Raising a lower bound a few operators at a time: the out-of-plane π electrons of the cyanomethyl radical

The cyanomethyl radical (C₂H₂N, SMILES [CH2]C#N, with its heavy atoms numbered from the left). Bond lengths in Å: C2–N 1.16. We keep 3 electrons in 3 localized ROHF/6-31G* orbitals of the doublet, and freeze the other 18. Filled in the mean field: 1 = π(C2–N). Half filled: 2 = p(C1) − p(N). Empty: 3 = π*(C2–N).

Let a_p and b_p remove an up and a down electron from orbital p, and E_pq = a_p†a_q + b_p†b_q. Then H = Σ h_pq E_pq + ½ Σ (pq|rs) (E_pq E_rs − δ_qr E_ps) is defined by these rounded integrals, with h_pq = h_qp and (pq|rs) = (qp|rs) = (rs|pq). Any others are set to zero. That can drop small repulsion integrals. With that and the rounding, this H is only a model of the active space. Energies are in millihartree.
h11 = −1283, h22 = −976, h33 = −811, h12 = −3, h13 = −41, h23 = −83
(11|11) = 497, (11|22) = 313, (11|33) = 496, (22|22) = 480, (22|33) = 344, (33|33) = 523
(12|12) = 59, (13|13) = 127, (23|23) = 65
(11|12) = −59, (11|13) = 3, (11|23) = 65, (22|12) = 62, (22|13) = 11, (22|23) = −71, (33|12) = −43, (33|13) = 15, (33|23) = 55
(12|13) = 47, (12|23) = −54, (13|23) = −32

E₀ is the lowest energy of this finite-basis H for N↑ = 2 up and N↓ = 1 down electrons. Write u_p = a_p†a_p and d_p = b_p†b_p for the occupations. ⟨H⟩ is linear in the moments, the expectation values of normal-ordered products, which make up the reduced density matrices (RDMs). As H is real, we can take the state to be real, so that a product and its adjoint have the same moment. Minimizing ⟨H⟩ over all values of the moments that meet a chosen set of necessary conditions is a semidefinite program, and gives a lower bound (the variational 2-RDM method, or bootstrap).

The N-representability conditions that we impose are:
- Sum rules: ⟨(N↑ − 2)X⟩ = ⟨(N↓ − 1)X⟩ = 0, where X is 1, a_p†a_q or b_p†b_q.
- Box bounds: a product of occupations has a moment between 0 and 1, and any other moment is within ±0.5.
- ⟨A†A⟩ ≥ 0 for each single operator A that is a product of one or two creators or annihilators.
- The square O†O has ⟨O†O⟩ ≥ 0 for every real combination O of the operators in a chosen basis, so that their moment matrix ⟨A†B⟩ is positive semidefinite. It has a block for each way of changing N↑ and N↓: a†a (with b†b and 1), a†b, b†a, aa, ba, bb, a†a†, a†b†, b†b†, a, b, a† and b†. Complete blocks give the P (pair), Q (hole pair) and G (particle–hole) conditions.

This H is small enough to diagonalize, so we do that first. To make a trial state, we take the main kets of the exact lowest state, and optimize and round their amplitudes. This trial state, which we don't normalize, gives an upper bound. In its kets, pq creates the singlet pair a_p†b_q† + a_q†b_p†, pp creates a_p†b_p†, and a lone p creates a_p†.
ψ = 200|11 2⟩ − 27|23 1⟩ − 27|33 2⟩ − 16|22 1⟩ − 13|13 2⟩ + 12|22 3⟩ + 6|11 3⟩ − 6|33 1⟩
Its energy is U ≈ −2509.885, and its correlation energy, counted from its first ket, is 32. The orbitals hold 1.93, 1.01 and 0.07 electrons, each rounded separately. By the gap we mean U minus the lower bound, and by a gain or loss a rise or fall of the lower bound. We also solve with complete blocks beforehand, and use that bound and E₀ to judge our progress and decide when to stop.

We start with these operators in the basis:
Complete blocks: b†a, ba, bb, a†a†, b†b†
The bound is then −2680.7.

At each step we look for single operators or small groups that would rule out the current minimizer, and shortlist them, mainly by cheap estimates that use ψ. We try each candidate by solving again, and keep the one that raises the bound most per operator. Those that we show or work through are picked afterwards: the winner, and a sample that favours large gains and violations. Choices are made before rounding, and ties or very near ties are broken arbitrarily. Gains, losses and computed bounds follow from the rounded gaps, so a very small gain or loss shows as zero. Moments, matrix entries, weights and other diagnostics are each rounded from unrounded values, so they can disagree in the last digits, or show as zero when small. Numbers are computed in floating point unless they are called proved. Proved bounds are rounded outwards, and the windows between them come from the printed numbers, as do percentages. By the minimizer we mean the optimal moments, taken near their analytic centre if they aren't unique.

The dual solution is a certificate: it writes ⟨H⟩ as the bound plus nonnegative terms, such as weighted squares. A term's slack is its value in ψ, so the slacks add up to the gap and show where the bound, or ψ, falls short. In a tight certificate, an operator's square can therefore have a large weight only if the operator nearly annihilates ψ. A certificate's split into squares isn't unique, so squares that we quote in different places can come from different splits. If a square averages to −v at the minimizer, forcing it up to zero should raise the bound by about kv²/2, where k is its stiffness. A new operator often gains more than that, since it allows other squares too. One extra solve gives the stiffness of every square: 1/k = gᵀ(∇²Φ)⁻¹g, where g is the gradient of that average with respect to the independent moments, and Φ = −μ Σ log det is the interior-point solver's barrier, summed over the blocks and scalar inequalities, at the central path's point with μ = gap/200.

Step 1. The gap is 170.8. We try 22 candidates, and show 10.
Slack in each block or other part of the certificate, leaving out any that rounds to zero: box bounds 35, single operators 1, b†a 27, ba 108.
(a) The minimizer has ⟨d1a1†a2⟩ = 0.5 (0.00 in ψ; coefficient −118 in ⟨H⟩, counting every term with this moment), ⟨d1⟩ = 0.71 (0.95 in ψ), ⟨u2b1†b2⟩ = −0.31 (0.08 in ψ; coefficient 124 in ⟨H⟩), ⟨d2⟩ = 0.25, ⟨u1d1⟩ = 0.71, ⟨u2d1⟩ = 0.70, ⟨u2d2⟩ = 0.21, ⟨b1†b2⟩ = 0.01 and ⟨a1†b2†b1a2⟩ = 0.02. For O = a2†b1 + 0.9 a1†b1 − 0.5 a2†b2,
⟨O†O⟩ = [⟨d1⟩ − ⟨u2d1⟩] + 0.81[⟨d1⟩ − ⟨u1d1⟩] + 0.25[⟨d2⟩ − ⟨u2d2⟩] − 1.8⟨d1a1†a2⟩ − [⟨b1†b2⟩ − ⟨u2b1†b2⟩] + 0.9⟨a1†b2†b1a2⟩ = 0.01 + 0.00 + 0.01 − 0.90 − 0.32 + 0.02 = −1.18, against 0.01 in ψ.
Adding a1†b1, a2†b1 and a2†b2 would give the enlarged matrix the lowest eigenvalue −0.57, whose eigenvector's square has stiffness 1600, which suggests a gain of 260, except that a gain can't exceed the gap. They gain 121.3.
(b) The minimizer has ⟨a1†b1†b2a2⟩ = −0.39 (0.00 in ψ; coefficient 118 in ⟨H⟩), ⟨u1⟩ = 1.00 and ⟨u2⟩ = 0.95. For O = a1†b1† + a2†b2†,
⟨O†O⟩ = [1 − ⟨u1⟩ − ⟨d1⟩ + ⟨u1d1⟩] + [1 − ⟨u2⟩ − ⟨d2⟩ + ⟨u2d2⟩] + 2⟨a1†b1†b2a2⟩ = 0.00 + 0.01 − 0.78 = −0.77, against 0.026 in ψ.
Adding a1†b1† and a2†b2† would give eigenvalue −0.38 and stiffness 2900, so we expect 209, except that a gain can't exceed the gap. They gain 64.2.
(c) The minimizer has ⟨u3a1†a2⟩ = 0.39 (0.01 in ψ; coefficient −22 in ⟨H⟩), ⟨u3⟩ = 0.05 and ⟨u1u2⟩ = 0.95. For O = a2†a1 − u3,
⟨O†O⟩ = [⟨u1⟩ − ⟨u1u2⟩] + ⟨u3⟩ − 2⟨u3a1†a2⟩ = 0.05 + 0.05 − 0.78 = −0.68, against 0.036 in ψ.
Adding a2†a1 and u3 would give eigenvalue −0.34 and stiffness 350, so we expect 20. They gain 16.4.
Gains from other candidates: a2†a1 and b1†b2 → 42.9; a1†b1 and a2†b1 → 44.6; a1†b2 and a2†b1 → 66.8; a2†b1 and a2†b2 → 32.7; a1†b2†, a2†b1† and a2†b2† → 114.3; a1†b2† and a2†b2† → 45.9; a1† and a2† → 22.5.
We keep a1†b1, a2†b1 and a2†b2. The new certificate has a2†b2 in the square of a2†b1 − 0.81 a2†b2 + 0.45 a1†b1, with weight 180.

Step 2. The gap is 49.5. We try 22 candidates, and show 10.
Terms with most slack, taking at most one from each block: the square of b2a2 + 0.74 b3a2 + 0.67 b1a1 + 0.35 b2a3 + … with weight 99 has 37.
(a) The minimizer has ⟨a1†b1†b2a2⟩ = −0.28 (0.00 in ψ; coefficient 118 in ⟨H⟩), ⟨d1⟩ = 0.78, ⟨d2⟩ = 0.17, ⟨u1d2⟩ = 0.17 and ⟨u2d1⟩ = 0.75. For O = a1†b2 − 0.9 a2†b1,
⟨O†O⟩ = [⟨d2⟩ − ⟨u1d2⟩] + 0.81[⟨d1⟩ − ⟨u2d1⟩] + 1.8⟨a1†b1†b2a2⟩ = 0.00 + 0.02 − 0.50 = −0.48, against 0.007 in ψ.
Adding a1†b2 would give eigenvalue −0.27 and stiffness 1300, so we expect 47. It gains 24.2.
(b) The minimizer has ⟨u1⟩ = 0.99, ⟨u1u2⟩ = 0.89, ⟨u1u3⟩ = 0.10, ⟨d1d2⟩ = 0, ⟨u1a2†a3⟩ = 0.16 and ⟨a1†b1†b2a3⟩ = −0.17. For O = a2†a1 + 0.9 b1†b2 + 0.3 a3†a1,
⟨O†O⟩ = [⟨u1⟩ − ⟨u1u2⟩] + 0.81[⟨d2⟩ − ⟨d1d2⟩] + 0.09[⟨u1⟩ − ⟨u1u3⟩] + 1.8⟨a1†b1†b2a2⟩ − 0.6⟨u1a2†a3⟩ + 0.54⟨a1†b1†b2a3⟩ = 0.10 + 0.14 + 0.08 − 0.50 − 0.10 − 0.09 = −0.37, against 0.075 in ψ.
Adding a2†a1, a3†a1 and b1†b2 would give eigenvalue −0.20 and stiffness 1300, so we expect 26. They gain 15.0.
(c) The minimizer has ⟨a1†b1†b3a2⟩ = −0.17 (0.00 in ψ; coefficient 94 in ⟨H⟩), ⟨u1d1⟩ = 0.78 (0.95 in ψ), ⟨u2⟩ = 0.90, ⟨d3⟩ = 0.04 and ⟨u2d3⟩ = 0.04. For O = a1†b1† + 0.8 a2†b3†,
⟨O†O⟩ = [1 − ⟨u1⟩ − ⟨d1⟩ + ⟨u1d1⟩] + 0.64[1 − ⟨u2⟩ − ⟨d3⟩ + ⟨u2d3⟩] + 1.6⟨a1†b1†b3a2⟩ = 0.01 + 0.06 − 0.27 = −0.20, against 0.038 in ψ.
Adding a1†b1† and a2†b3† would give eigenvalue −0.13 and stiffness 1100, so we expect 9.3. They gain 8.7.
Gains from other candidates: a1†a2 and b1†b3 → 4.4; a2†a1 and b1†b2 → 7.6; a2†a1, b1†b2 and b1†b3 → 11.2; a1†b3 → 11.2; a2†b3 → 7.1; a3†b3 → 0.9; a1†b1† and a2†b2† → 22.2.
We keep a1†b2, which moves an electron from p(C1) − p(N) to π(C2–N) and flips its spin. Since a1†b2 puts an electron into the nearly full π(C2–N), it nearly annihilates ψ, and its square averages to only 0.0034 there. The new certificate has a1†b2 in the square of a1†b2 − 0.41 a2†b1 + 0.22 a1†b1 + 0.06 a2†b2, with weight 187, and its cross terms with a1†b2 supply −83 of the coefficient −118 of ⟨u1b1†b2⟩ in ⟨H⟩.

Step 3. The gap is 25.26. We try 22 candidates.
Terms with most slack: the square of b3a2 + 0.61 b3a1 + 0.3 b3a3 + 0.29 b1a3 + … with weight 120 has 12; the square of a1†b1 + 0.77 a1†b2 − 0.49 a2†b2 + 0.27 a2†b1 with weight 113 has 3.0.
The off-diagonal moments that lower the minimizer's energy most, relative to ψ, are ⟨a1†b3†b1a2⟩ = −0.19 (0.00 in ψ; coefficient 94 in ⟨H⟩), ⟨a1†b1†b3a2⟩ = −0.13 (0.00 in ψ; coefficient 94 in ⟨H⟩) and ⟨u2b1†b2⟩ = −0.01 (0.08 in ψ; coefficient 124 in ⟨H⟩).
As a check, we then solve for each operator not yet in block a†b, with these gains: a1†b3 → 8.86; a2†b3 → 10.55; a3†b1 → 4.59; a3†b2 → 0.48; a3†b3 → 7.46.
The best of these is also the best of our candidates. We keep a2†b3, which moves an electron from π*(C2–N) to p(C1) − p(N) and flips its spin. Since a2†b3 takes an electron from the nearly empty π*(C2–N), it nearly annihilates ψ, and its square averages to only 0.0009 there. The new certificate has a2†b3 in the square of a2†b3 + 0.77 a1†b2 − 0.59 a1†b1 − 0.43 a2†b1 + …, with weight 73, and its cross terms with a2†b3 supply 86 of the coefficient 94 of ⟨a1†b3†b1a2⟩ in ⟨H⟩.

Step 4. The gap is 14.71. We try 21 candidates, and show 11.
Slack by part: single operators 0.4, a†b 3.3, ba 11.0.
Terms with most slack: the square of b3a2 + 0.5 b2a3 + 0.42 b3a3 + 0.36 b1a3 + … with weight 215 has 9.2; the square of a1†b1 + 0.68 a1†b2 − 0.43 a2†b2 + 0.17 a2†b1 + … with weight 142 has 3.3.
(a) The minimizer has ⟨a1†a3⟩ = −0.153 (−0.07 in ψ; coefficient −82 in ⟨H⟩), ⟨a1†a2⟩ = −0.017 (0.013 in ψ; coefficient −6 in ⟨H⟩), ⟨u1⟩ = 0.973, ⟨u2⟩ = 0.948, ⟨u3⟩ = 0.08 and ⟨a2†a3⟩ = 0.070. For O = a1† − 0.5 a2† − 0.2 a3†,
⟨O†O⟩ = [1 − ⟨u1⟩] + 0.25[1 − ⟨u2⟩] + 0.04[1 − ⟨u3⟩] + ⟨a1†a2⟩ + 0.4⟨a1†a3⟩ − 0.2⟨a2†a3⟩ = 0.0270 + 0.0130 + 0.0368 − 0.0170 − 0.0612 − 0.0140 = −0.0154, against 0.043 in ψ.
Adding a1†, a2† and a3† would give eigenvalue −0.012 and stiffness 3800, so we expect 0.27. They gain 0.33.
(b) The minimizer has ⟨a1†b1†b3a2⟩ = −0.11 (0.00 in ψ; coefficient 94 in ⟨H⟩), ⟨d1⟩ = 0.94, ⟨d3⟩ = 0.03, ⟨u1d3⟩ = 0.00 and ⟨u2d1⟩ = 0.92. For O = a1†b3 − a2†b1,
⟨O†O⟩ = [⟨d3⟩ − ⟨u1d3⟩] + [⟨d1⟩ − ⟨u2d1⟩] + 2⟨a1†b1†b3a2⟩ = 0.030 + 0.020 − 0.220 = −0.170, against 0.026 in ψ.
Adding a1†b3 would give eigenvalue −0.10 and stiffness 900, so we expect 4.5. It gains 5.43.
(c) The minimizer has ⟨d3a2†a3⟩ = 0.021 (0.002 in ψ; coefficient 110 in ⟨H⟩), ⟨d3⟩ = 0.025, ⟨u2d3⟩ = 0.021 and ⟨u3d3⟩ = 0.025. For O = a3†b3 + 0.9 a2†b3,
⟨O†O⟩ = [⟨d3⟩ − ⟨u3d3⟩] + 0.81[⟨d3⟩ − ⟨u2d3⟩] − 1.8⟨d3a2†a3⟩ = 0.000 + 0.003 − 0.038 = −0.035, against 0.0017 in ψ.
Adding a3†b3 would give eigenvalue −0.029 and stiffness 15000, so we expect 6.3. It gains 7.49.
Gains from other candidates: a2†a1, a3†a1 and b1†b3 → 3.92; a2†a1 and b1†b3 → 1.80; a3†b1 → 6.32; a3†b2 → 2.37; a1†b1† and a1†b3† → 0.10; a1†b1†, a2†b3† and a3†b1† → 8.10; a1†b2† and a3†b1† → 0.35; a1†b3† and a3†b1† → 0.21.
We keep a3†b3, which flips the spin in π*(C2–N).

Step 5. The gap is 7.22. We try 22 candidates, and show 9.
Slack by part: a†b 2.4, ba 4.8.
(a) The minimizer has ⟨a1†b1†b3a2⟩ = −0.043 (0.00 in ψ; coefficient 94 in ⟨H⟩), ⟨d1⟩ = 0.93, ⟨d3⟩ = 0.022, ⟨u1d3⟩ = 0.018 and ⟨u2d1⟩ = 0.91. For O = a1†b3 − 0.9 a2†b1,
⟨O†O⟩ = [⟨d3⟩ − ⟨u1d3⟩] + 0.81[⟨d1⟩ − ⟨u2d1⟩] + 1.8⟨a1†b1†b3a2⟩ = 0.004 + 0.016 − 0.077 = −0.057, against 0.025 in ψ.
Adding a1†b3 would give eigenvalue −0.044 and stiffness 1200, so we expect 1.2. It gains 5.40.
(b) The minimizer has ⟨a1†b1†b2a3⟩ = −0.123 (−0.06 in ψ; coefficient 94 in ⟨H⟩), ⟨u1d2⟩ = 0.044 (0.023 in ψ), ⟨d2a1†a2⟩ = −0.010 (0.008 in ψ; coefficient 124 in ⟨H⟩), ⟨d2⟩ = 0.049, ⟨u2d2⟩ = 0.01, ⟨u3d1⟩ = 0.02 and ⟨a2†b1†b2a3⟩ = 0.15. For O = a1†b2 − 0.6 a2†b2 − 0.2 a3†b1,
⟨O†O⟩ = [⟨d2⟩ − ⟨u1d2⟩] + 0.36[⟨d2⟩ − ⟨u2d2⟩] + 0.04[⟨d1⟩ − ⟨u3d1⟩] + 1.2⟨d2a1†a2⟩ + 0.4⟨a1†b1†b2a3⟩ − 0.24⟨a2†b1†b2a3⟩ = 0.005 + 0.014 + 0.036 − 0.012 − 0.049 − 0.036 = −0.042, against 0.0033 in ψ.
Adding a3†b1 would give eigenvalue −0.043 and stiffness 3000, so we expect 2.8. It gains 5.27.
(c) The minimizer has ⟨d2a1†a3⟩ = −0.024 (−0.005 in ψ; coefficient 22 in ⟨H⟩) and ⟨u3d2⟩ = 0.044 (0.021 in ψ). For O = a1†b2 − a3†b2,
⟨O†O⟩ = [⟨d2⟩ − ⟨u1d2⟩] + [⟨d2⟩ − ⟨u3d2⟩] + 2⟨d2a1†a3⟩ = 0.005 + 0.005 − 0.048 = −0.038, against 0.0004 in ψ.
Adding a3†b2 would give eigenvalue −0.034 and stiffness 3300, so we expect 1.9. It gains 2.99.
Gains from other candidates: a1†a2 and a3†a2 → 0.36; a1†a3, u2 and b3†b1 → 2.19; a1†b1† and a3†b1† → 1.54; a1†b2† and a1†b3† → 0.49; a1†b2† and a3†b2† → 0.39; a1† and a3† → 0.36.
We keep a1†b3, which moves an electron from π*(C2–N) to π(C2–N) and flips its spin.

Step 6. The gap is 1.817. We try 17 candidates, and show 9.
Slack by part: a†b 0.06, ba 1.76.
Terms with most slack: the square of b2a2 − 0.74 b3a3 − 0.48 b3a1 + 0.42 b2a3 + … with weight 109 has 1.14.
(a) The minimizer has ⟨d2a1†a3⟩ = −0.016 (−0.005 in ψ; coefficient 22 in ⟨H⟩), ⟨u3d2⟩ = 0.039 (0.021 in ψ), ⟨u1d2⟩ = 0.036 (0.023 in ψ) and ⟨d2⟩ = 0.042. For O = a3†b2 − 0.9 a1†b2,
⟨O†O⟩ = [⟨d2⟩ − ⟨u3d2⟩] + 0.81[⟨d2⟩ − ⟨u1d2⟩] + 1.8⟨d2a1†a3⟩ = 0.003 + 0.005 − 0.029 = −0.021, against 0.0006 in ψ.
Adding a3†b2 would give eigenvalue −0.021 and stiffness 3800, so we expect 0.84. It gains 1.350.
(b) The minimizer has ⟨a1†b1†b2a3⟩ = −0.107 (−0.06 in ψ; coefficient 94 in ⟨H⟩), ⟨d2a1†a2⟩ = −0.004 (0.008 in ψ; coefficient 124 in ⟨H⟩), ⟨d1⟩ = 0.94, ⟨u2d2⟩ = 0.009, ⟨u3d1⟩ = 0.01 and ⟨a2†b1†b2a3⟩ = 0.15. For O = a1†b2 − 0.7 a2†b2 − 0.2 a3†b1,
⟨O†O⟩ = [⟨d2⟩ − ⟨u1d2⟩] + 0.49[⟨d2⟩ − ⟨u2d2⟩] + 0.04[⟨d1⟩ − ⟨u3d1⟩] + 1.4⟨d2a1†a2⟩ + 0.4⟨a1†b1†b2a3⟩ − 0.28⟨a2†b1†b2a3⟩ = 0.006 + 0.016 + 0.037 − 0.006 − 0.043 − 0.042 = −0.032, against 0.0020 in ψ.
Adding a3†b1 would give eigenvalue −0.035 and stiffness 1400, so we expect 0.86. It gains 1.803.
(c) The minimizer has ⟨a1†a3⟩ = −0.092 (−0.075 in ψ; coefficient −82 in ⟨H⟩), ⟨u3⟩ = 0.064 (0.044 in ψ), ⟨u1⟩ = 0.985, ⟨d1⟩ = 0.941, ⟨u1d1⟩ = 0.940, ⟨u3d1⟩ = 0.010 and ⟨d1a1†a3⟩ = −0.073. For O = a3†b1† − 0.8 a1†b1†,
⟨O†O⟩ = [1 − ⟨u3⟩ − ⟨d1⟩ + ⟨u3d1⟩] + 0.64[1 − ⟨u1⟩ − ⟨d1⟩ + ⟨u1d1⟩] − 1.6[⟨d1a1†a3⟩ − ⟨a1†a3⟩] = 0.0050 + 0.0090 − 0.0304 = −0.0164, against 0.0023 in ψ.
Adding a1†b1† and a3†b1† would give eigenvalue −0.011 and stiffness 10000, so we expect 0.61. They gain 0.674.
Gains from other candidates: a1†a3, u2 and b3†b1 → 0.092; a1†a3, b2†b1 and b3†b1 → 0.223; a1†b1†, a1†b2† and a3†b1† → 0.829; a1†b1† and a3†b3† → 0.002; a1†b2† and a3†b1† → 0.193; a3†b1† and a3†b2† → 0.040.
We keep a3†b1, which moves an electron from π(C2–N) to π*(C2–N) and flips its spin. To see why a1†b3 and a3†b1 go together, note that a1†b3|33 2⟩ = −a3†b1|11 2⟩. These kets have amplitudes −27 and 200 in ψ, so they cancel in a1†b3 − 0.14 a3†b1. Its square averages to 0.00002 in ψ, against 0.017 for a1†b3 alone. The new certificate has a3†b1 in the square of a1†b3 + 0.51 a1†b2 − 0.47 a2†b2 − 0.27 a3†b1 + …, with weight 280, and its cross terms with a3†b1 supply 151 of the coefficient 254 of ⟨a1†b1†b3a3⟩ in ⟨H⟩.

With 8 operators added, the bound is −2509.899 and the gap is 0.014. We stop here, because little is left to gain in this way.

Completing every block, which gives all of P, Q and G, would leave a gap of 0.014. Adding the T1 and T2 conditions as well, ⟨O†O + OO†⟩ ≥ 0 for every cubic O, would leave 0.014.

To see which of the first 5 choices still matter, we take each out of the final basis in turn:
operators | gain when added | loss if removed now
a1†b1, a2†b1, a2†b2 | 121.3 | 151.0
a1†b2 | 24.2 | 21.54
a2†b3 | 10.55 | 0.598
a3†b3 | 7.49 | 0.030
a1†b3 | 5.40 | 1.938

For a proof in whole numbers, we take the conditions that we chose, and leave out operators or split blocks wherever that loses little. We then search for whole numbers near their sum-of-squares certificate for 20⟨H⟩, by lattice reduction and simulated annealing. Each Gram matrix Z below is given by its lower triangle. It is positive semidefinite, since in Gaussian elimination every pivot is positive, and so Σ Z_AB ⟨A†B⟩ ≥ 0.

a2†b3: 12689
a1†b3: 1140 11935
a3†b3: 0 −780 8629
a1†b2: 1080 422 640 8117
a1†b1: −940 458 −2540 494 6918
a2†b1: 220 −867 254 −1180 1416 6172
a2†b2: 1362 −177 −568 −1457 −1161 −1734 3766
a3†b1: 443 −1611 −462 −865 −495 54 736 453
Pivots: 12689, 11833, 8578, 7965, 6021, 5472, 2562, 0.10

b3a3: 7170
b2a2: 1300 4882
b2a3: −622 −2720 3996
b1a3: −680 −1080 −270 3589
b3a2: −200 −1780 732 −386 2050
b2a1: −640 −497 700 940 −1257 1557
b1a1: 929 0 75 45 73 −96 138
b1a2: −197 96 −344 54 −78 19 −44 48
Pivots: 7170, 4646, 2479, 3025, 1120, 8.5, 0.10, 0.04

Sum rules: (N↑ − 2)(−12282 + 3442 u1 − 440 a1†a2 + 2600 a1†a3 + 1638 u2 + 720 a2†a3 + 3938 u3 + 6784 d1 − 1180 b1†b2 + 1036 b1†b3 + 2884 d2 + 3444 b2†b3 + 11919 d3) + (N↓ − 1)(−25635 + 9936 u1 + 560 a1†a2 − 960 a1†a3 + 5600 u2 + 2600 a2†a3 − 16422 d1 − 440 b1†b2 + 2600 b1†b3 − 18199 d2 + 720 b2†b3 − 15912 d3)
Subtract the averages of all these from 20⟨H⟩. For example, these coefficients of 20⟨H⟩ split as follows:
⟨a1†a3⟩: −1640 = −1640 (sum rules)
⟨a2†a3⟩: −3320 = −3320 (sum rules)
⟨b1†b3⟩: −1640 = 432 (a†b) − 2072 (sum rules)
⟨u1b1†b2⟩: −2360 = −988 (a†b) − 192 (ba) − 1180 (sum rules)
⟨u2a1†a3⟩: 2600 = 2600 (sum rules)
⟨a1†b1†b2a3⟩: 1880 = 1730 (a†b) + 150 (ba)
⟨a1†b1†b3a3⟩: 5080 = 3222 (a†b) + 1858 (ba)
⟨u2b1†b2⟩: 2480 = 3468 (a†b) + 192 (ba) − 1180 (sum rules)
⟨d1a2†a3⟩: 2600 = −108 (a†b) + 108 (ba) + 2600 (sum rules)
⟨a2†b1†b2a3⟩: −2160 = −1472 (a†b) − 688 (ba)
The remainder is −50199 + 4⟨u2u3⟩ + 39701⟨d1d2⟩ + 39714⟨d1d3⟩ + 39691⟨d2d3⟩, which by the box bounds is at least −50199.
So E₀ ≥ −50199/20. The computed bound was −2509.899, so this shorter proof gives up 0.051.

With the trial state, we have proved −2509.950 ≤ E₀ ≤ −2509.885, a window of 0.065, or 0.20% of ψ's correlation energy. Our earlier diagonalization gave E₀ ≈ −2509.900, so the lower bound is off by 0.050 and the upper by 0.015.